A one-dimensional atom ABC with contact forces

The real line holds one particle A of mass 4 and charge −1, one particle B of mass 5 and charge 1 and a fixed centre C of charge 1. H = Σpᵢ²/2mᵢ + Σgᵢⱼδ(xᵢ − xⱼ) over three pairs (ħ = 1), with the charges' products g(AB) = −1, g(AC) = −1 and g(BC) = 1. Is ABC stable, and where is the bottom E of its spectrum?

Decimal bounds, including those on the margin of stability, are rounded outwards (lower ones down, upper ones up). Percentages come from the printed bounds.

A pair of reduced mass μ has the cusp exp(−κ|x|), with κ = −μg: κ(AB) = 1 × 20/9 = 20/9, κ(AC) = 1 × 4 = 4 and κ(BC) = −1 × 5 = −5. So AB is bound at −½ × 20/9 × 1 = −10/9 and AC is bound at −½ × 4 × 1 = −2.

Share each particle's kinetic energy equally among its attractive pairs (two for A, one for B), which then have reduced masses μ(AB) = 40/13 and μ(AC) = 8. Dropping the BC repulsion leaves E ≥ −Σμg²/2 = −72/13 ≥ −5.5385.

Barta: E is at least the least Hψ/ψ of any positive ψ. The product ψ of the three cusps cancels every δ, and decays in each gap at the rate a = Σκ of the pairs spanning it. With vᵢ = −∂ᵢ ln ψ/mᵢ, the three orderings up to reflection have
ordering | a | v | Hψ/ψ = −Σ½mv²
ABC | 56/9, −1 | −14/9, 13/9, 0 | −392/81 − 845/162 = −181/18
ACB | 56/9, −25/9 | −14/9, 0, −5/9 | −392/81 − 125/162 = −101/18
BAC | −25/9, −1 | 5/9, −4/9, 0 | −125/162 − 32/81 = −7/6
The least value, in ABC, proves E ≥ −181/18 ≥ −10.0556. The rate between B and AC is −25/9, so ψ is not normalizable and is no trial state.

The v need not be a gradient. Squaring ∂ᵢ + mᵢvᵢ proves E ≥ −max Σ½mv² whenever the separation speeds of two neighbours, before and after their exchange, add up to at least −2g: 2 for AB, 2 for AC and −2 for BC. The centre C keeps v = 0. The optimum rounds to this, with v reversed and negated in mirror images.
ordering | v | Σ½mv²
ABC | −0.97, 0.77, 0 | 3.36405
ACB | −1.29, 0, 0 | 3.3282
BAC | −0.97, −0.71, 0 | 3.36045
In ACB, for instance, AC has 1.29 + 0.71 = 2 with CAB and CB has 0 − 0.77 = −0.77 with ABC. Hence E ≥ −3.36405.

For an upper bound, let the rate in a gap depend freely on the two groups that it separates: a = 4.8 for A–BC, 0.59 for B–AC and 3.6 for C–AB.
ordering | probability, rounded to sum to 1 | v | Σ½mv² | contacts Σga
ABC | 0.0656 | −1.2, 0.24, 0 | 3.024 | −4.8 + 3.6 = −1.2
ACB | 0.4005 | −1.2, 0, 0.118 | 2.915 | −4.8 + 0.59 = −4.21
BAC | 0.5339 | −0.118, −0.7525, 0 | 1.167 | −0.59 − 3.6 = −4.19
The unrounded entries give E ≤ −2.0128, and sums of 3, 8 and 24 such functions give −2.1693, −2.2737 and −2.2840 (0.37 s).

Against E ≤ −2.2840, relative gaps are 142% for shared kinetic energy, 340% for Barta and 47% for the unrounded v, whose bound is −3.3489 (5 ms). Dropping the BC repulsion lowers that to −3.695. Uncertified, the optimum's multipliers (and the trial state) give probability 0.267 (0.463) to BAC, 0.397 (0.394) to ACB and 0.336 (0.143) to ABC, while ⟨δ⟩ is 2.59 (1.38) for AB, 4.10 (3.66) for AC and under 0.01 (0.47) for BC.

Thresholds are −2 for B + AC, −10/9 for C + AB and 0 for A + BC. So ABC is stable, by at least 0.2840 and at most 1.3489, against B + AC.